Building Bazley's bound for ¹A′, ³A′ and ³A″ in BeH₂⁴⁺ (triangle with sides R and 3R/2 at 120°, R = 1.25 bohr)

Two electrons move in the continuum around fixed nuclei: H(1) is a distance R from H(2) and Be is 3R/2 from it, at an angle of 120°, where R = 1.25. In atomic units Ĥ = h₁ + h₂ + 1/r₁₂, with h = −∇²/2 − 1/r_H(1) − 1/r_H(2) − 4/r_Be. Energies omit the nuclear repulsion, 1/1.25 + 4/1.875 + 4/2.724 ≈ 4.402. The point group is Cs, with H(1) at (1.99, 0, 0), H(2) at (0.94, −0.68, 0) and Be at (−0.73, 0.17, 0). In each of the sectors ¹A′ (totally symmetric), ³A′ and ³A″ (transforming like z), the levels are E₀ ≤ E₁ ≤ …, with each multiplet counted once. Which configurations carry the lower bound on E₀?

Bounds are rounded outwards (lower ones down, upper ones up). Gaps and percentages come from the printed numbers.

The states of h below −1.16 are counted by the eigenvalues above 1 of its Birman–Schwinger kernel. Expanding that in 1518 Sturmians, with a bound on the rest, shows that eigenvalue number 19 is at most 0.974, so there are only 18: 13×a′ + 5×a″. Gaussian orbitals |i⟩ approximate those, and 11×a′ + 4×a″ more, marked °, allow for correlation. Bounds on their residuals prove h ≥ Σ eᵢ|i⟩⟨i| − 1.16(1 − P), where P projects on all 33. These are the main ones used below, with their radius about the centre of charge, their mean inverse distance from each kind of centre (which shows where they sit) and their e:

orbital | √⟨r²⟩ | ⟨1/r_H(1)⟩ | ⟨1/r_H(2)⟩ | ⟨1/r_Be⟩ | e
1a′ | 0.861 | 0.37 | 0.54 | 4.00 | −8.909
2a′ | 1.28 | 0.70 | 1.16 | 0.80 | −3.478
3a′ | 1.45 | 0.40 | 0.53 | 1.00 | −2.872
1a″ | 1.45 | 0.37 | 0.52 | 1.01 | −2.859
4a′ | 1.9 | 0.30 | 0.39 | 1.04 | −2.669
5a′ | 1.8 | 1.00 | 0.84 | 0.72 | −2.497
2a″ | 2.2 | 0.52 | 0.61 | 0.53 | −1.852
7a′ | 2.6 | 0.41 | 0.56 | 0.47 | −1.686
4a″ | 3.0 | 0.27 | 0.34 | 0.49 | −1.452
10a′ | 2.8 | 0.62 | 0.52 | 0.51 | −1.385
5a″ | 3.1 | 0.44 | 0.40 | 0.39 | −1.195
6a″° | 2.5 | 0.31 | 0.39 | 0.86 | −0.758
15a′° | 2.2 | 0.47 | 0.91 | 0.75 | −0.738
19a′° | 2.1 | 0.41 | 0.65 | 1.05 | −0.372
9a″° | 1.2 | 0.37 | 0.54 | 2.61 | 2.791
24a′° | 1.1 | 0.36 | 0.51 | 6.02 | 5.716

Without repulsion a configuration has its bare energy, the sum of its e. A state with an electron outside P is only known to lie above −8.909 − 1.16 = −10.069, a ceiling on every bound from these orbitals. Bazley's projection restores part of the repulsion: by Cauchy–Schwarz, 1/r₁₂ is at least the operator that is (Q r₁₂ Q)⁻¹ on a set Q of configurations and 0 elsewhere, so that replacement lowers every level. A bound is set either by an eigenvalue of the matrix inside Q or by something left outside. Q starts from the lowest configuration. Each later step adds the lowest one outside if that holds the bound down, and otherwise the one that gains most at that step. The first few give a certificate: with their bare energies D on a diagonal and a rounded matrix M ≥ Q r₁₂ Q, completing squares in D + M⁻¹ − x leaves as many negative ones as there are eigenvalues below x. That is done with the exact M⁻¹ and shown rounded, without terms under 0.0005, and rounding M and x can leave it a little below the table's row for the same configurations. The conclusions use each table's last row, and not these short certificates.

¹A′ has 24·25/2 (a′⊗a′) + 9·10/2 (a″⊗a″) = 345 configurations. From above, 128 correlated Gaussians give −15.4613, which leaves 2.3567 to recover from bare (1a′)².

added to Q | its bare energy | bound set by | E₀ ≥ | recovered
(1a′)² | −8.909 − 8.909 = −17.818 | Q's matrix | −15.990 | 77.6%
1a′ 24a′° | −8.909 + 5.716 = −3.193 | Q's matrix | −15.950 | 79.3%
1a′ 4a′ | −8.909 − 2.669 = −11.578 | Q's matrix | −15.908 | 81.0%
1a′ 2a′ | −8.909 − 3.478 = −12.387 | Q's matrix | −15.896 | 81.6%
1a′ 5a′ | −8.909 − 2.497 = −11.406 | Q's matrix | −15.881 | 82.2%
1a′ 19a′° | −8.909 − 0.372 = −9.281 | Q's matrix | −15.865 | 82.9%
1a′ 10a′ | −8.909 − 1.385 = −10.294 | Q's matrix | −15.849 | 83.5%
all 345 |  | Q's matrix | −15.629 | 92.9%

For the first three, with x = −15.913:

rows of M | rows of M⁻¹, to four decimals | diagonal of D + M⁻¹ − x
0.548  −0.091  −0.123 | 1.9193  0.3061  0.1947 | 0.0143
−0.091  0.640  −0.109 | 0.3061  1.6325  0.1558 | 14.3525
−0.123  −0.109  1.384 | 0.1947  0.1558  0.7521 | 5.0871

The quadratic form is about 14.353(v₂ + 0.021v₁ + 0.011v₃)² + 5.085(v₃ + 0.038v₁)² + 0.0006v₁². Outside Q nothing is below 1a′ 2a′ at −12.387, so E₀ ≥ −15.913, against the table's −15.908.

³A′ has 24·23/2 (a′⊗a′) + 9·8/2 (a″⊗a″) = 312 configurations. From above, 256 correlated Gaussians give −11.7300, which leaves 0.6570 to recover from bare 1a′ 2a′.

added to Q | its bare energy | bound set by | E₀ ≥ | recovered
1a′ 2a′ | −8.909 − 3.478 = −12.387 | Q's matrix | −11.792 | 90.6%
1a′ 5a′ | −8.909 − 2.497 = −11.406 | 1a′ 3a′ | −11.781 | 92.2%
1a′ 3a′ | −8.909 − 2.872 = −11.781 | Q's matrix | −11.773 | 93.5%
1a′ 7a′ | −8.909 − 1.686 = −10.595 | Q's matrix | −11.769 | 94.1%
1a′ 15a′° | −8.909 − 0.738 = −9.647 | Q's matrix | −11.765 | 94.7%
1a′ 10a′ | −8.909 − 1.385 = −10.294 | Q's matrix | −11.762 | 95.1%
2a′ 4a′ | −3.478 − 2.669 = −6.147 | Q's matrix | −11.760 | 95.4%
all 312 |  | Q's matrix | −11.742 | 98.2%

For the first three, with x = −11.774:

rows of M | rows of M⁻¹, to four decimals | diagonal of D + M⁻¹ − x
1.681  −0.506  0.036 | 0.6402  0.1500  −0.0060 | 0.0272
−0.506  2.155  −0.100 | 0.1500  0.5008  0.0331 | 0.8688
0.036  −0.100  1.349 | −0.0060  0.0331  0.7439 | 0.7369

The quadratic form is about 0.869(v₂ + 0.173v₁ + 0.038v₃)² + 0.736(v₃ − 0.016v₁)² + 0.0011v₁². Outside Q nothing is below 1a′ 4a′ at −11.578, so E₀ ≥ −11.774, against the table's −11.773.

³A″ has 24·9 (a′⊗a″) = 216 configurations. From above, 256 correlated Gaussians give −10.9214, which leaves 0.8466 to recover from bare 1a′ 1a″.

added to Q | its bare energy | bound set by | E₀ ≥ | recovered
1a′ 1a″ | −8.909 − 2.859 = −11.768 | Q's matrix | −11.014 | 89.1%
1a′ 4a″ | −8.909 − 1.452 = −10.361 | Q's matrix | −11.000 | 90.7%
1a′ 6a″° | −8.909 − 0.758 = −9.667 | Q's matrix | −10.986 | 92.4%
1a′ 2a″ | −8.909 − 1.852 = −10.761 | Q's matrix | −10.979 | 93.2%
1a′ 9a″° | −8.909 + 2.791 = −6.118 | Q's matrix | −10.973 | 93.9%
1a″ 4a′ | −2.859 − 2.669 = −5.528 | Q's matrix | −10.970 | 94.3%
1a′ 5a″ | −8.909 − 1.195 = −10.104 | Q's matrix | −10.968 | 94.5%
all 216 |  | Q's matrix | −10.937 | 98.2%

For the first three, with x = −10.987:

rows of M | rows of M⁻¹, to four decimals | diagonal of D + M⁻¹ − x
1.326  −0.325  −0.201 | 0.8029  0.1249  0.1199 | 0.0219
−0.325  2.705  −0.641 | 0.1249  0.4193  0.1459 | 1.0453
−0.201  −0.641  2.014 | 0.1199  0.1459  0.5549 | 1.8749

The quadratic form is about 1.875(v₃ + 0.064v₁ + 0.078v₂)² + 1.034(v₂ + 0.112v₁)² + 0.0013v₁². Outside Q nothing is below 1a′ 2a″ at −10.761, so E₀ ≥ −10.987, against the table's −10.986.

Taking out of the full Q every configuration with an orbital of one symmetry lowers the bounds by:

orbitals | ¹A′ | ³A′ | ³A″
a′ | 2.189 (to bare (1a′)²) | 0.645 (to bare 1a′ 2a′) | 0.831 (to bare 1a′ 1a″)
a″ | 0.035 | 0.002 | 0.831 (to bare 1a′ 1a″)

The full bounds took 8.4 s. In the vector that attains each (uncertified), the slack comes from the projected repulsion and from replacing h by e. Those two parts reach from the unrounded bound up to that vector's own true energy, and so need not add up to the gap to the Gaussians' upper bound. That gap is also given relative to the ionization energy (the ion's ground energy, from a separate trial function, less this level's upper bound: −8.902 + 15.461 = 6.559 for ¹A′, −8.902 + 11.730 = 2.828 for ³A′, −8.902 + 10.921 = 2.019 for ³A″).

sector | leading weights | true − projected repulsion | ⟨h₁ + h₂⟩ − bare | gap
¹A′ | (1a′)² 0.988, 1a′ 4a′ 0.0037, 1a′ 2a′ 0.0023 | 2.2562 − 2.0926 = 0.1636 | 0.0193 | 0.1677 (2.6%)
³A′ | 1a′ 2a′ 0.951, 1a′ 5a′ 0.042, 1a′ 4a′ 0.0023 | 0.5955 − 0.5935 = 0.0020 | 0.0099 | 0.0120 (0.42%)
³A″ | 1a′ 1a″ 0.944, 1a′ 2a″ 0.030, 1a′ 4a″ 0.018 | 0.7634 − 0.7576 = 0.0058 | 0.0121 | 0.0156 (0.77%)